Lower bounds from smaller clusters, for charges (+2, +3, −2, −2) of masses (5, 1.5, 1, 1) in a plane

Four point charges move in a continuous plane, with H = Σ pᵢ²/2mᵢ + Σᵢ<ⱼ qᵢqⱼ/rᵢⱼ and ħ = 1. Particles 1 to 4 have charges +2, +3, −2, −2 and masses 5, 1.5, 1, 1. E is the bottom of the spectrum, at zero total momentum, with identical particles symmetric in space. Labels such as 13 name groups of particles. Bound E by splitting H.

Bounds are rounded outwards (lower ones down, upper ones up). Gaps, and percentages of them, come from the printed numbers.

If H is split into pieces, E is at least the sum of their ground energies. An attraction −g/r with kinetic energy νk²/2, where the momentum k is conjugate to the separation, has the ground energy −2g²/ν. An isolated pair has ν = 1/mᵢ + 1/mⱼ:
attracting pairs | g | ν | energy alone
13, 14 | 4 | 1.2 | −80/3
23, 24 | 6 | 5/3 | −43.2

Drop the repulsions (12, 34) and divide each particle's kinetic energy equally among its attractions. Rounded down, the pairs get ν₁₃ = ν₁₄ = 0.6; ν₂₃ = ν₂₄ = 5/6, so E ≥ −2[2 × 16/0.6 + 2 × 36/(5/6)] ≥ −279.47. Tuning the shares was found to gain under 1%.

At zero total momentum p₁ can be eliminated, and any combination Σcₙpₙ with cⱼ − cᵢ = 1 (and c₁ = 0) is conjugate to the separation of i and j. A semidefinite program picks
k₁₃ = 0.424p₂ + p₃ + 0.253p₄, ν₁₃ = 0.786
k₁₄ = 0.424p₂ + 0.253p₃ + p₄, ν₁₄ = 0.786
k₂₃ = −0.484p₂ + 0.516p₃ − 0.154p₄, ν₂₃ = 1.245
k₂₄ = −0.484p₂ − 0.154p₃ + 0.516p₄, ν₂₄ = 1.245
To three decimals, Σνk² is 0.866p₂² + 1.197p₃² + 1.197p₄² + 0.399p₂·p₃ + 0.399p₂·p₄ + 0.4p₃·p₄, and twice the kinetic energy is 0.867p₂² + 1.2p₃² + 1.2p₄² + 0.4p₂·p₃ + 0.4p₂·p₄ + 0.4p₃·p₄. Unrounded, the latter minus the former is positive semidefinite. So E ≥ −2[2 × 16/0.786 + 2 × 36/1.245] ≥ −197.09.

A triple can also keep part of a repulsion. Each takes a positive part of the kinetic form, which fixes its three ν (rounded here, with their shares of the isolated values; the rest of each is spent in triples that lack that pair). Its energy is at least inf (hφ)/φ for its Hamiltonian h and any φ > 0 (Barta). Here log φ is a polynomial of 255 terms in compactified distances, and Bernstein expansions verify the infimum. With optimized shares:
134: potential −0.8/r₁₃ − 0.8/r₁₄ + 0.92/r₃₄, with ν₁₃ = 0.1981 (17%), ν₁₄ = 0.1981 (17%), ν₃₄ = 0.0520 (2.6%). Its pair 13 alone would have −6.461, and the triple is above −7.141.
234: potential −2.76/r₂₃ − 2.76/r₂₄ + 3.08/r₃₄, with ν₂₃ = 0.6922 (42%), ν₂₄ = 0.6922 (42%), ν₃₄ = 0.1858 (9.3%). Its pair 23 alone would have −22.01, and the triple is above −24.763.
123 (and likewise 124): potential −3.2/r₁₃ − 3.24/r₂₃ + 3/r₁₂, with ν₁₃ = 0.9123 (76%), ν₂₃ = 0.9263 (56%), ν₁₂ = 0.1247 (14%). Its pair 23 alone would have −22.67, and the triple is above −29.178.
So E ≥ −7.141 − 24.763 − 2 × 29.178 ≥ −90.26.

From above, 200 correlated Gaussians give E ≤ −77.87, in ball arithmetic. Relative to that energy:
pieces | E ≥ | gap | seconds
pairs, equal shares | −279.47 | 259% | –
pairs, mixed momenta | −197.09 | 153% | 0.02
triples | −90.26 | 16% | 130
Thus −90.26 ≤ E ≤ −77.87, from the row for triples. Triples close 90% of the gap that pairs leave.

The rest is uncertified. The triples' own trial energies add up to −89.51, so up to about 6.1% of their gap comes from bounding them, and the rest from the splitting. With the repulsions dropped, the best triples would give about −187. In the Gaussian state the repulsion is 34.2 (12) and 25.5 (34), or 50% of the pairs' gap of 119.22. Each triple's mean in that state exceeds its bound. The last column is the loss, relative to |E|, of the best splitting without that triple and its copies.
triple | mean | excess, over all copies | loss without it
134 | −4.850 | 2.291 | 0.74%
234 | −19.818 | 4.945 | 16%
123 (×2) | −26.606 | 5.144 | 73%

The relaxations' optimal ⟨1/r⟩, beside the Gaussian state's:
pairs | coupling | pairs' optimum | triples' optimum | Gaussians
12 | +6 | dropped | 5.5 | 5.70
13, 14 | −4 | 20.4 | 12 | 9.99
23, 24 | −6 | 19.3 | 12 | 11.3
34 | +4 | dropped | 4.8 | 6.38